Weighted clusters for the mixed-spin (1/2, 1) XXZ model on a planar tiling (3³.4; 3.4.9.4; 3.9.4.9), J = (−1, −1, −1, −1), Δ = −4

Spins 1/2 (A and C sites) and 1 (B sites) sit on an infinite planar tiling with the polygons (3³.4; 3.4.9.4; 3.9.4.9) around its vertices. Its 2D cell has nine sites (A1 to A3, B1 to B3, C1 to C3), and A2(0,−1) is A2 shifted by (0,−1) cells. Each cell's 18 bonds form four symmetry classes:
class 1, J₁ = −1: A1–B1, A1–B2, A2–B1, A2–B3, A3–B2, A3–B3 (making hexagons)
class 2, J₂ = −1: B1–C1, B1–C2, B2–C1, B2–C3, B3–C2, B3–C3 (making hexagons)
class 3, J₃ = −1: A1–A2(0,−1), A1–A3(1,−1), A2–A3(1,0) (making triangles)
class 4, J₄ = −1: C1–C2, C1–C3, C2–C3 (making triangles)
H = Σ J (SˣᵢSˣⱼ + SʸᵢSʸⱼ + Δ SᶻᵢSᶻⱼ) counts each bond once, with Δ = −4 and ħ = 1. Bound the ground-state energy per site, e.

Bounds are rounded outwards (lower ones down, upper ones up), and the levels in the term-by-term sum down. Gaps and percentages come from the printed numbers.

Let t₁, t₂, t₃, t₄ be the means of ⟨SˣSˣ + SʸSʸ⟩ over each class and z₁, z₂, z₃, z₄ those of ⟨SᶻSᶻ⟩ over each class. Then e = −(2/3)t₁ − (2/3)t₂ − (1/3)t₃ − (1/3)t₄ + (8/3)z₁ + (8/3)z₂ + (4/3)z₃ + (4/3)z₄. One bond splits by its total Sᶻ, with levels −1 ± √1.5, 2 in classes 1 and 2; −1.5, −0.5, 1 in classes 3 and 4. Term by term, e ≥ −(4/3) × 2.2248 − (2/3) × 1.5 = −3.9664.

Any state bounds e from above. These repeat a unit along the given cell vectors, perhaps with commuting or disjoint gates on top, so that interval arithmetic can evaluate them on the infinite lattice.
optimized unit | repeated by | e ≤
18 unentangled spins | (1,0) (1,−2) | −2.4444
18 spins with 36 commuting gates exp(−iθSᶻSᶻ), one a bond, in local axes | (1,0) (1,−2) | −2.5156
three 9-site clusters | (2,−1) (1,−2) | −2.5153
three 9-site clusters joined by three 4-site gates | (2,−1) (1,−2) | −2.5189

For Anderson's cluster bound, spread one cell's total couplings, −6 for t₁, −6 for t₂, −3 for t₃, −3 for t₄, 24 for z₁, 24 for z₂, 12 for z₃ and 12 for z₄, over the matching terms in a cluster, to make an operator W. Averaged over its symmetry copies, ⟨W⟩ = 9e in the ground state, so e ≥ λ/9 for its lowest eigenvalue λ. The weights can be tuned, and other terms added with weights that cancel over equivalent places, since neither changes that average. These are five of 36 clusters tried with tuned weights, each the best trade-off of bound and simplicity in its size range, except IV, picked as a weaker contrast:
I, a class-1 bond with five of its six neighbours: A1, B1, C1, C2, A3(1,−1), A2(0,−1), A2
II, a class-1 bond with its six neighbours: A1, B1, C1, B2, C2, A3(1,−1), A2(0,−1), A2
III, A1 with its four neighbours and five further sites: A1, B1, B2, C1, A2(0,−1), A3(1,−1), C2, C3, A2, A3
IV, a class-3 bond with two of its five neighbours and six further sites: A1, A2(0,−1), B2, B3(0,−1), C1, C2(0,−1), C3, C3(0,−1), C2, C1(0,−1)
V, B1 with its four neighbours and eight further sites: B1, C1, C2, C3, B2, B3, A3, A1, A2, A3(1,0), A3(1,−1), A1(0,1), A2(0,−1)

The table has certified lower bounds on e, with the number of free weights in brackets. The gap is from a row's best bound to the best trial state's energy, relative to that energy's magnitude, 2.5189.
cluster | sites | bonds by class | equal weights | tuned weights | added one- and two-site terms | added three-site terms | gap | seconds
I | 7 | 2+2+3+1 | −2.6094 | −2.5540 (8) | −2.5528 (14) | −2.5528 (18) | 1.3% | 0.4
II | 8 | 3+3+3+1 | −2.6101 | −2.5302 (12) | −2.5294 (23) | −2.5289 (47) | 0.40% | 2
III | 10 | 4+4+3+3 | −2.5926 | −2.5219 (8) | −2.5213 (16) | −2.5213 (28) | 0.095% | 3
IV | 10 | 2+4+1+6 | −3.2264 | −2.7828 (6) | −2.7762 (8) | −2.7762 (10) | 10% | 1
V | 13 | 6+6+6+3 | −2.5773 | −2.5209 (14) | −2.5209 (46) | not run | 0.079% | 31
On V, tuned weights close 97% of the gap from −2.5773 and added one- and two-site terms none. The 8 sites of II beat the 10 of IV by 0.2473.

Number the sites of III from 1 to 10. Each row's terms share its weight evenly.
for | terms | equal weight | mean in a ground state of that W | tuned weight
t₁ | 1–2, 1–3 | −3 | 0.089 | −4.01
t₁ | 2–9, 3–10 | −3 | 0.132 | −1.99
t₂ | 2–4, 3–4 | −3 | 0.119 | −3.8
t₂ | 2–7, 3–8 | −3 | 0.198 | −2.2
t₃ | 1–5, 1–6 | −2 | 0.042 | −3.05
t₃ | 5–6 | −1 | 0.498 | 0.05
t₄ | 4–7, 4–8 | −2 | 0.013 | −1.84
t₄ | 7–8 | −1 | 0.003 | −1.16
z₁ | 1–2, 1–3 | 12 | −0.473 | 23.43
z₁ | 2–9, 3–10 | 12 | −0.481 | 0.57
z₂ | 2–4, 3–4 | 12 | −0.473 | 16.24
z₂ | 2–7, 3–8 | 12 | −0.481 | 7.76
z₃ | 1–5, 1–6 | 8 | −0.001 | 8
z₃ | 5–6 | 4 | −0.248 | 4
z₄ | 4–7, 4–8 | 8 | 0.233 | 11.23
z₄ | 7–8 | 4 | 0.230 | 0.77
Equal weights let z₃ be −0.248 on 5–6 but −0.001 on the equivalent 1–5. Tuning gives these two terms the weights 4.0 and 4.0, and both means become −0.083 in a mixture of the tuned W's lowest states. For total Sᶻ = 0, 1, 2, 3, 4, W's lowest levels are −22.6956, −22.6975, −22.2421, −21.8679, −19.7102, and no other sector goes below the least of them. With these rounded weights, interval Cholesky factorization proves W ≥ −22.6975, so e ≥ −2.5220. The table's −2.5219 comes from a separate certificate, with the weights tuned to seven decimals.

The best lower bound is the table's entry for V with tuned weights, whose certificate isn't printed. So −2.5209 ≤ e ≤ −2.5189. Diagonalizing 9 sites with periods (1,0) (0,1) gives an uncertified −2.0956, which the upper bound rules out for the infinite lattice.

Retuning cluster III, without added terms, at other values of Δ gives these bounds, beside some of its uncertified means:
Δ | e ≥ | z₁ | z₂ | z₃ | z₄
−7 | −4.3203 | −0.49 | −0.49 | −0.08 | 0.24
−6 | −3.7166 | −0.49 | −0.49 | −0.08 | 0.24
−5 | −3.1162 | −0.49 | −0.49 | −0.08 | 0.24
−3 | −1.9419 | −0.46 | −0.45 | −0.08 | 0.21
−2 | −1.4178 | −0.35 | −0.33 | −0.08 | 0.11
0 | −0.9335 | −0.08 | −0.08 | −0.04 | −0.03
Used as a trial state at another Δ, the original ground state has energy e + (−(2/3)z₁ − (2/3)z₂ − (1/3)z₃ − (1/3)z₄)(Δ + 4), which can't be below that row's bound. Since e ≤ −2.5189, Δ = −3 gives (2/3)z₁ + (2/3)z₂ + (1/3)z₃ + (1/3)z₄ ≤ (−1.9419 + 2.5189)/(−1) ≤ −0.577 and Δ = −5 gives (2/3)z₁ + (2/3)z₂ + (1/3)z₃ + (1/3)z₄ ≥ (−3.1162 + 2.5189)/1 ≥ −0.598.